Blume–Capel model on the diamond lattice, with J₁, J₂, J₃, h and D

The infinite diamond lattice has sites (0,0,0), (1,1,1), repeated with periods (2,2,0), (2,0,2) and (0,2,2), with metric R² = x² + y² + z². Each site has a spin S = 0 or ±1, and H = Σ J SᵢSⱼ + Σ D Sᵢ² − Σ h Sᵢ, counting each pair once, with couplings labelled by symmetry class.

class | R² | example | pairs per site
1 | 3 | (0,0,0) to (1,1,1) | 2
2 | 8 | (0,0,0) to (2,2,0) | 6
3 | 11 | (0,0,0) to (−3,1,1) | 6

Bound the ground-state energy per site, E₀, for (J₁, J₂, J₃, h, D) = (20, 9, −2, 123, −9), (8, 2, −1, 54, 12), (8, 1, 1, 23, 12) and (12, 4, 2, 27, 4).

With spatial averages M = ⟨S⟩, Q = ⟨S²⟩ and C = ⟨SᵢSⱼ⟩, the energy per site is E = 2J₁C₁ + 6J₂C₂ + 6J₃C₃ − hM + DQ. An inequality that holds in every state of a small cluster can be averaged over all the cluster's symmetry images. That makes it a linear constraint on these moments in any configuration, periodic or not. Below, a, b, c, … are the values on a cluster's sites, in order, and brackets give the classes of their pairs. Each step adds a constraint that the last optimum violates, and minimizes E again. The steps were picked from a wider search, with the final certificate known.

For (20, 9, −2, 123, −9), E = −123M − 9Q + 40C₁ + 54C₂ − 12C₃. Term by term, E ≥ −238 at the moments (M, Q, C₁, C₂, C₃) = (1, 1, −1, −1, 1).
On the pair a (0,0,0), b (2,2,0) [in class 2], the integer N = a+b has ⟨N⟩ = 2M and ⟨N²⟩ = 2Q + 2C₂, so (N−1)(N−2) ≥ 0 gives L₁ = 1 − 3M + Q + C₂ ≥ 0. It was −2 at the last optimum; now linear programming gives E ≥ −156 at (1/3, 1, −1, −1, 1).
On (0,0,0), (1,1,1) [in class 1], (a+b)(a+b−1) ≥ 0 gives L₂ = −M + Q + C₁ ≥ 0. It was −1/3; now E ≥ −428/3 at (1/3, 1, −2/3, −1, 1).
On the sites of L₁, (a+b)(a+b−1) ≥ 0 gives L₃ = −M + Q + C₂ ≥ 0. It was −1/3; now E ≥ −259/2 at (1/2, 1, −1/2, −1/2, 1).
On the sites of L₁, −a − b + ab ≥ −1 in all 3² states, so L₄ = 1 − 2M + C₂ ≥ 0. It was −1/2; now E ≥ −115 at (0, 1, −1, −1, 1).
On the tetrahedron a (3,1,−1), b (2,−2,0), c (0,0,0), d (2,0,2), add these lines, whose means follow the arrows:
  a − (b + c + d) → −2M
  bc + bd + cd → 3C₂
  −(ab + ac + ad) → −3C₃
Over 3⁴ states the least sum is −2, so L₅ = 2 − 2M + 3C₂ − 3C₃ ≥ 0. It was −4; now E ≥ −99 at (0, 1, −1, −1, −1/3).
On the centred tetrahedron a (0,0,0), b (2,2,0), c (1,1,1), d (2,0,2), e (0,2,2) [ac, bc, cd, ce in class 1; ab, ad, ae, bd, be, de in 2], N = a+b+c+d+e has ⟨N⟩ = 5M and ⟨N²⟩ = 5Q + 8C₁ + 12C₂, so (N−2)(N−3) ≥ 0 gives L₆ = 6 − 25M + 5Q + 8C₁ + 12C₂ ≥ 0. It was −9; now E ≥ −1364/17 at (15/17, 1, −2/17, 1, 1).
On the sites of L₂, −a − b + ab ≥ −1 in all 3² states, so L₇ = 1 − 2M + C₁ ≥ 0. It was −15/17; now E ≥ −348/5 at (3/5, 1, 1/5, 1/5, 7/15).
The certificate is E + 348/5 = (14/5)L₄ + 4L₅ + (49/15)L₆ + (208/15)L₇ + (76/3)(1 − Q), in which no term is negative. From above, a search of periodic cells suggests S = −1 where 2x + z ≡ 0 mod 5; otherwise S = +1 (10-site cell). Per cell SᵢSⱼ sums to 4 over 20, 12 over 60 and 28 over 60 pairs, which matches the optimum, so E₀ = −348/5.
Relative to the ordering energy (a uniformly random configuration’s energy minus this one’s), −6 + 348/5 = 318/5, the gap went 265%, 136%, 115%, 94%, 71%, 46%, 17%, 0, and dropping one constraint reopens it to 0.98% (L₄), 10% (L₅), 46% (L₆) or 17% (L₇). The simpler choice of S = −1 at (0,0,0), (1,5,1); otherwise S = +1, with periods (2,0,2), (2,4,−2), (−2,4,2) (8-site cell) has moments (1/2, 1, 0, 1/6, 1/2), so the certificate's nonzero terms are L₄ = 1/6 and L₆ = 1/2, and it lies (14/5)·(1/6) + (49/15)·(1/2) = 21/10 above the lower bound.

For (8, 2, −1, 54, 12), E = −54M + 12Q + 16C₁ + 12C₂ − 6C₃. With L₁ to L₇, E ≥ −121/5 at (7/10, 3/10, 2/5, 4/5, 1).
On (0,0,0), (a)(a−1) ≥ 0 gives L₈ = −M + Q ≥ 0. It was −2/5; now E ≥ −109/5 at (7/10, 7/10, 2/5, 2/5, 3/5).
On the tetrahedron a (3,1,−1), b (2,−2,0), c (0,0,0), d (2,0,2) [bc, bd, cd in 2; ab, ac, ad in 3], N = b+c+d−a has ⟨N⟩ = 2M and ⟨N²⟩ = 4Q + 6C₂ − 6C₃, so (N−1)(N−2) ≥ 0 gives L₉ = 1 − 3M + 2Q + 3C₂ − 3C₃ ≥ 0. It was −3/10; now E ≥ −106/5 at (7/10, 7/10, 2/5, 2/5, 1/2).
On the sites of L₆, N = a+b+c+d+e has ⟨N⟩ = 5M and ⟨N²⟩ = 5Q + 8C₁ + 12C₂, so (N−3)(N−4) ≥ 0 gives L₁₀ = 12 − 35M + 5Q + 8C₁ + 12C₂ ≥ 0. It was −1; now E ≥ −104/5 at (4/5, 4/5, 3/5, 3/5, 2/3).
The certificate is E + 104/5 = (6/5)L₄ + (64/5)L₇ + 6L₈ + 2L₉ + (2/5)L₁₀. Take S = 0 where 2x + z ≡ 0 mod 5; otherwise S = +1 (10-site cell). Per cell SᵢSⱼ sums to 12 over 20, 36 over 60 and 40 over 60 pairs, which matches the optimum, so E₀ = −104/5.
Relative to the ordering energy, 8 + 104/5 = 144/5, the gap went 12%, 3.5%, 1.4%, 0, and dropping one constraint reopens it to 24% (L₇), 4.2% (L₈), 2.1% (L₉) or 1.4% (L₁₀). Dropping just L₄ costs nothing. For general couplings the multipliers are (6h − 24J₁ − 42J₂ − 30J₃ − 6D)/5 on L₄, (4h − 6J₁ − 48J₂ − 40J₃ − 4D)/5 on L₇, (h + D − 4J₁ − 12J₂ − 2J₃)/2 on L₈, −2J₃ on L₉ and (4J₁ + 12J₂ + 10J₃ − h + D)/10 on L₁₀. Varying J₃ alone, the proof holds for −7/5 ≤ J₃ ≤ −4/5. Below −7/5 the structure is beaten by S = +1 everywhere, with moments (1, 1, 1, 1, 1). Above −4/5 it is beaten by S = 0 at (0,0,0), (1,5,1); otherwise S = +1, with periods (2,0,2), (2,4,−2), (−2,4,2) (8-site cell), with moments (3/4, 3/4, 1/2, 13/24, 5/8).

For (8, 1, 1, 23, 12), E = −23M + 12Q + 16C₁ + 6C₂ + 6C₃. With L₁ to L₁₀, E ≥ −23/2 at (0, 1, −1, −1/4, −1).
On a (0,0,0), b (−2,2,0), c (−1,−1,1), d (1,1,1), e (−2,0,2), f (0,2,2), add:
  −6(a + b + e + f) − 11(c + d) → −46M
  6(c² + d²) + 2(a² + b² + e² + f²) → 20Q
  8(ac + ad + ce + df) → 32C₁
  15cd + 4(ab + ae + af + be + bf + ef) → 39C₂
  8(bc + bd + cf + de) → 32C₃
Over 3⁶ states the least sum is −7, so L₁₁ = 7 − 46M + 20Q + 32C₁ + 39C₂ + 32C₃ ≥ 0. It was −187/4; now E ≥ −147/26 at (1/2, 1/2, 0, 38/39, −1).
On (0,0,0), (−3,1,1) [in class 3], (a+b)(a+b−1) ≥ 0 gives L₁₂ = −M + Q + C₃ ≥ 0. It was −1; now E ≥ −1953/430 at (187/430, 243/430, −28/215, 166/645, −28/215).
On a cluster of 5 sites, optimized weights (not listed), checked on all 3⁵ states, give L₁₃ = 12 − 55M + 25Q + 48C₁ + 12C₂ ≥ 0. It was −41/43; now E ≥ −35/8 at (1/8, 7/8, −3/4, 3/4, −3/4).
The certificate is E + 35/8 = (113/40)L₂ + (63/40)L₇ + (1/10)L₁₁ + (14/5)L₁₂ + (7/40)L₁₃. Take S = 0 at (0,0,0); S = −1 at (2,2,0), (2,0,2), (0,2,2); otherwise S = +1, with periods (4,0,0), (0,4,0), (0,0,4) (8-site cell). Per cell SᵢSⱼ sums to −12 over 16, 36 over 48 and −36 over 48 pairs, which matches the optimum, so E₀ = −35/8.
Relative to the ordering energy, 8 + 35/8 = 99/8, the gap went 58%, 10%, 1.3%, 0, and dropping one constraint reopens it to 0.31% (L₂), 1.0% (L₇), 29% (L₁₁), 10% (L₁₂) or 1.3% (L₁₃). As Q = 7/8 − (333/40)L₂ − (163/40)L₇ − (1/10)L₁₁ + (16/5)L₁₂ + (13/40)L₁₃, any configuration within ε of E₀ has 7/8 − (333/113)ε ≤ Q ≤ 7/8 + (13/7)ε.

For (12, 4, 2, 27, 4), E = −27M + 4Q + 24C₁ + 24C₂ + 12C₃. With L₁ to L₁₃, E ≥ −61973/3097 at (−977/3097, 1, −1, −1639/3097, 1077/3097).
On the octahedron a (1,−1,−1), b (2,−2,0), c (0,0,0), d (3,−1,1), e (1,1,1), f (2,0,2) [ab, ac, bd, ce, df, ef in 1; ad, ae, bc, bf, cf, de in 2; af, be, cd in 3], N = a+b+c+d+e+f has ⟨N⟩ = 6M and ⟨N²⟩ = 6Q + 12C₁ + 12C₂ + 6C₃, so (N−1)(N−2) ≥ 0 gives L₁₄ = 1 − 9M + 3Q + 6C₁ + 6C₂ + 3C₃ ≥ 0. It was −4004/3097; now E ≥ −486/25 at (−62/75, 1, −1, −1, 14/75).
On the octahedron a (1,−1,−1), b (2,−2,0), c (0,0,0), d (3,−1,1), e (1,1,1), f (2,0,2), add:
  −(a + b + c + d + e + f) → −6M
  ab + ac + bd + ce + df + ef → 6C₁
  ad + ae + bc + bf + cf + de → 6C₂
  af + be + cd → 3C₃
Over 3⁶ states the least sum is −3, so L₁₅ = 1 − 2M + 2C₁ + 2C₂ + C₃ ≥ 0. It was −29/25; now E ≥ −10 at (−2/3, 0, −2/3, −2/3, 1/3).
On a (2,0,−2), b (1,−1,−1), c (3,1,−1), d (2,−2,0), e (0,0,0), f (4,0,0), g (2,2,0), k (3,−1,1), l (1,1,1), m (2,0,2), add:
  −6(a + d + e + f + g + m) − 10(b + c + k + l) → −76M
  4(b² + c² + k² + l²) + 2(a² + d² + e² + f² + g² + m²) → 28Q
  6(ab + ac + bd + be + cf + cg + dk + el + fk + gl + km + lm) → 72C₁
  8(bc + bk + bl + ck + cl + kl) + 3(ad + ae + af + ag + de + df + dm + eg + em + fg + fm + gm) → 84C₂
  4(ak + al + bf + bg + bm + cd + ce + cm + dl + ek + fl + gk) → 48C₃
Over 3¹⁰ states the least sum is −12, so L₁₆ = 3 − 19M + 7Q + 18C₁ + 21C₂ + 12C₃ ≥ 0. It was −19/3; now E ≥ −343/37 at (7/111, 27/37, −173/333, −17/111, 157/333).
On the sites of L₁₆, add:
  −6(a + d + e + f + g + m) − 8(b + c + k + l) → −68M
  4(b² + c² + k² + l²) + 2(a² + d² + e² + f² + g² + m²) → 28Q
  6(ab + ac + bd + be + cf + cg + dk + el + fk + gl + km + lm) → 72C₁
  4(bc + bk + bl + ck + cl + kl) + 3(ad + ae + af + ag + de + df + dm + eg + em + fg + fm + gm) → 60C₂
  2(ak + al + bf + bg + bm + cd + ce + cm + dl + ek + fl + gk) → 24C₃
Over 3¹⁰ states the least sum is −12, so L₁₇ = 3 − 17M + 7Q + 18C₁ + 15C₂ + 6C₃ ≥ 0. It was −66/37; now E ≥ −64/7 at (4/21, 6/7, −155/252, 23/42, −61/126).
The certificate is E + 64/7 = L₁₄ + (54/7)L₁₅ + (1/14)L₁₆ + (1/14)L₁₇. Take S = 0 at (0,0,0), (3,3,1); S = −1 at (2,−2,0), (0,4,0), (4,4,0), (1,1,1), (5,1,1), (3,1,3); otherwise S = +1, with periods (0,0,4), (6,0,2), (0,6,2) (18-site cell). Per cell SᵢSⱼ sums to −12 over 36, 4 over 108 and 4 over 108 pairs, and the moments are (2/9, 8/9, −1/3, 1/27, 1/27), so −64/7 ≤ E₀ ≤ −82/9. The gap, (1/14)·(2/9) + (1/14)·(2/9) = 2/63, comes from L₁₆ = 2/9 and L₁₇ = 2/9. The search did not close it.
Relative to the ordering energy, 8/3 + 82/9 = 106/9, the gap went 93%, 88%, 7.5%, 1.4%, 0.27%, and dropping one constraint widens it to 5.3% (L₁₄), 7.5% (L₁₅), 2.4% (L₁₆) or 1.4% (L₁₇). The simpler choice of S = −1 where z ≡ 0 mod 3; otherwise S = +1 (6-site cell) has moments (1/3, 1, −1/3, 1/9, 1/9), so the certificate's nonzero terms are L₁₆ = 4/3 and L₁₇ = 2/3, and it lies (1/14)·(4/3) + (1/14)·(2/3) = 1/7 above the lower bound.

The searches whose results were kept took 3 s.